Free energy of a mixed-spin Heisenberg cluster of seven sites

Quantum spins a of size 3/2 and b, c, d, e, f, g of size 1/2 have H = ΣJ S·S′ = a·b + a·c + a·d + a·e + a·f + a·g + b·c + b·d + c·d + e·f. With ħ and Boltzmann's constant 1, bound F = −T ln Z at T = 1.

Bounds are rounded outwards (lower ones down, upper ones up), and the gaps between them come from the printed numbers.

There are 4 × 2⁶ = 256 states. With X = S(S + 1) = 15/4 and 3/4, the means mₙ of Hⁿ over them are m₁ = 0, m₂ = ΣJ²XX′/3 = (6×(3/4)×(15/4) + 4×(3/4)²)/3 = 51/8 and, with five triangles, abc, abd, acd, aef and bcd, m₃ = (2/3)ΣΠ(JX) − ΣJ³XX′/6 = (2/3)(4×135/64 + 27/64) − (153/8)/6 = 87/32. Exact integer traces give the next ones as 1599/16, 6855/64, 548667/256, 1878597/512.

Adding angular momenta, a·(b + c + d + g) ≥ −9/2, (a·e + a·f + e·f) ≥ −9/4 and (b·c + b·d + c·d) ≥ −3/4, so H ≥ −15/2. Parallel spins give the ceiling 11/2.

Z/256 is the mean over the spectrum of φ(x) = exp(−x), whose derivatives alternate in sign. A Gauss, Radau or Lobatto rule replaces the spectrum by a few weighted nodes with the same first K moments. It fixes none, one or both of those two ends as nodes, and the others are the roots of an orthogonal polynomial. By Hermite's remainder it overestimates Z if it has a node at −15/2, and otherwise underestimates it.
K = 2: Radau gives (17/167) φ(−15/2) + (150/167) φ(17/20) ≈ 184.1 + 0.4, so F ≥ −10.763.
   Radau gives (242/293) φ(−51/44) + (51/293) φ(11/2) ≈ 2.632 + 0.001, so F ≤ −6.513.
K = 3: Lobatto gives 0.04290 φ(−15/2) + 0.8315 φ(−55/124) + 0.1256 φ(11/2) ≈ 77.57 + 1.30 + 0.0005, so F ≥ −9.913.
   Gauss, from the roots of 136x² − 58x − 867, gives 0.54208 φ(−2.3206) + 0.4579 φ(2.747) ≈ 5.519 + 0.029, so F ≤ −7.258.
K = 4: Radau, from the roots of 38496x² − 66028x − 203243, gives 0.01716 φ(−15/2) + 0.6370 φ(−1.595) + 0.3458 φ(3.310) ≈ 31.03 + 3.14 + 0.01, so F ≥ −9.077.
   Radau, from the roots of 46848x² + 89164x − 172149, gives 0.35110 φ(−3.0918) + 0.5760 φ(1.189) + 0.07290 φ(11/2) ≈ 7.730 + 0.175 + 0.0003, so F ≤ −7.612.
K = 5: Lobatto, from the roots of 2392428x² + 1982976x − 9931399, gives 0.007089 φ(−15/2) + 0.4418 φ(−2.494) + 0.4892 φ(1.665) + 0.06193 φ(11/2) ≈ 12.82 + 5.35 + 0.09 + 0.0003, so F ≥ −8.450.
   Gauss, from the roots of x³ − 0.8111x² − 15.33x + 2.452, gives 0.23698 φ(−3.6160) + 0.5840 φ(0.1589) + 0.1790 φ(4.268) ≈ 8.813 + 0.498 + 0.003, so F ≤ −7.776.
K = 6: Radau, from the roots of x³ − 2.1956x² − 12.956x + 9.7619, gives 0.0034590 φ(−15/2) + 0.32081 φ(−3.067) + 0.53647 φ(0.6972) + 0.13926 φ(4.565) ≈ 6.25 + 6.89 + 0.27 + 0.001, so F ≥ −8.142.
   Radau, from the roots of x³ + 2.467x² − 9.091x − 9.594, gives 0.1463 φ(−4.111) + 0.4971 φ(−0.9129) + 0.3078 φ(2.557) + 0.04880 φ(11/2) ≈ 8.93 + 1.24 + 0.02 + 0.0002, so F ≤ −7.866.

Twenty traces took 0.02 s. Gaps are relative to −T ln 256 − F, which is 2.36 at the last row's midpoint, and some odd K are skipped.
K | F ≥ | F ≤ | gap
6 | −8.142 | −7.866 | 12%
7 | −7.969 | −7.891 | 3.3%
8 | −7.929 | −7.903 | 1.1%
9 | −7.9101 | −7.9056 | 0.19%
10 | −7.9077 | −7.9064 | 0.055%
12 | −7.906628 | −7.906592 | 0.0015%
14 | −7.90659558 | −7.90659493 | 2.8×10⁻⁵%
For the lower bound at K = 6, the bond-by-bond floor −21/2 gives −8.686, and the floor −5.01 from a certified diagonalization gives −7.940.

The susceptibility has χT = tr M²e^(−H/T)/Z, with M = ΣSᶻ. The same rules bound that trace, on the spectrum weighted by M², and it is divided by the opposite bound on Z. The mean of M² over all states is ΣX/3 = 11/4, that of M²H is (2/9)ΣJXX′ = 17/4, and higher powers of H give 729/32, 10045/128, 7071/16, 245899/128. With K = 12:
T | F ≥ | F ≤ | χT ≥ | χT ≤
4 | −22.938 | −22.937 | 1.865 | 1.866
2 | −12.495 | −12.494 | 1.322 | 1.323
1 | −7.907 | −7.906 | 0.858 | 0.859
1/2 | −6.18 | −6.16 | 0.69 | 0.74
1/4 | −6.12 | −5.52 | 0.06 | 13.68